Two-sided bounds on the π ionization energies of 2-borylpyridine

2-Borylpyridine, C₅H₆BN, is the planar ring N–C(BH₂)–CH–CH–CH–CH, numbered 1 to 6 in that order, with B7 on C2. The ring atoms lie on a circle in the yz plane, with z pointing from its centre to N1 and numbers increasing from +z towards +y, and outside bonds are radial (120° angles within substituents). It has N1–C2 = 1.36, C2–C3 = 1.41, C3–C4 = 1.40, C4–C5 = 1.39, C5–C6 = 1.41, C6–N1 = 1.32, C2–B7 = 1.55, B–H = 1.19 and C–H = 1.09 Å. Ĥ is the Coulomb Hamiltonian of 6 π electrons (42 more are frozen) in 7 orbitals: π₁² π₂² π₃² of Hartree–Fock (RHF) in cc-pVDZ, and the 4 virtual π combinations closest to the STO-3G space. Its rounded integrals define a finite-basis problem, not the continuum one. Energies are in eV, with totals counted from E(RHF) = −271.965 Eh. The Fock levels are π₁ −14.65 (26% on N1), π₂ −10.40 (37% on C4), π₃ −9.56 (27% on C2), π₄ 3.79 (46% on B7), π₅ 5.94 (30% on C6), π₆ 8.14 (42% on B7) and π₇ 12.51 (23% on C2). Percentages are uncertified weights of orbitals on atoms and, below, of vectors in excitations i → a of the RHF determinant (only the largest are listed).

ψ is the lowest of 490 ¹A′ states (in Cs). Bound the vertical ionization energies I₁ ≤ I₂ ≤ …, counted within each symmetry, to ²A″ states of C₅H₆BN⁺ in the same orbitals, with trial spaces of up to n + 1 holes and n particles (1h, 2h1p, …) and sharp floors under higher levels. Bounds are rounded outwards. Widths are taken from the printed bounds; other table entries, intermediate steps and diagnostics use unrounded values.

As exceptions, the intervals for I + ε and comparisons between bounds come from the printed numbers. In the tables, the Ritz value θ₁ is an upper bound, and so is rounded up.

A converged Temple bound fixes ψ's energy at −1.9169. Counted from there, Ritz values θ_j are upper bounds on I_j. Let W be the Gram matrix of their residuals, with W₁₁ = σ₁². Let β_m be level m + 1, rounded down after an untimed diagonalization and proved by a Cholesky factorization, so that I_(m+1) ≥ β_m. If θ_m < β_m, the eigenvalues of the m×m matrix θ_j δ_jk − W_jk/√((β_m − θ_j)(β_m − θ_k)) are lower bounds on I₁ to I_m (Lehmann; Temple for m = 1).

²A″ has 490 states, beginning with 91% π₃ hole, 89% π₂ hole, 70% π₁ hole and 30% π₃² → π₄, and β₁ = 10.32, β₂ = 13.29 and β₃ = 16.09. The bare π₃ hole has θ = 9.555 + 1.917, and 27% of its variance is from 2h1p terms; its largest part is 11% π₂² π₃ → π₅². At 3h2p, θ₁ = 9.743, θ₂ = 10.410, W₁₁ = 2.592, W₂₂ = 2.977 and |W₁₂| = 0.03024. Temple gives I₁ ≥ 9.743 − 2.592/(10.32 − 9.743) > 5.24. For m = 2 the diagonal is 9.743 − 2.592/3.547 = 9.01 and 10.410 − 2.977/2.880 = 9.38, and the coupling 0.03024/√(3.547×2.880) = 0.00946, so I₁ ≥ 9.01 and I₂ ≥ 9.37.
space | size | ms | θ₁ | σ₁ | I₁ ≥ (m = 1) | I₁ ≥ (m = 2) | I₁ ≥ (m = 3) | I₂ without β₁ | I₃ without β₂
1h | 3 | 2 | 11.48 | 5.99 | – | −25.74 | – | [−8.29, 12.32] | ≤ 16.57
2h1p | 39 | 2 | 10.80 | 5.07 | – | −1.65 | −3.54 | [5.91, 11.41] | [6.19, 14.62]
3h2p | 173 | 4 | 9.75 | 1.61 | 5.24 | 9.01 | 9.33 | [9.88, 10.42] | [11.98, 13.42]
4h3p | 365 | 13 | 9.70 | 0.931 | 8.30 | 9.45 | 9.56 | [10.19, 10.35] | [12.95, 13.33]
5h4p | 470 | 17 | 9.6777 | 0.0762 | 9.6686 | 9.6760 | 9.6767 | [10.3292, 10.3299] | [13.2972, 13.2993]
At 3h2p, m = 3 is 11 times as tight as Temple.

The best bounds, including those from β, compare with Koopmans' theorem (ε is the Fock level, as rounded) as follows, for the distinct tabulated levels enclosed to within 2 eV:
state | largest part | I | width/I | Koopmans' −ε | I + ε
1 ²A″ | 91% π₃ hole | [9.6767, 9.6777] | 0.010% | 9.56 | [0.1167, 0.1177]
2 ²A″ | 89% π₂ hole | [10.3292, 10.3299] | 0.0068% | 10.40 | [−0.0708, −0.0701]
3 ²A″ | 70% π₁ hole | [13.2972, 13.2993] | 0.016% | 14.65 | [−1.3528, −1.3507]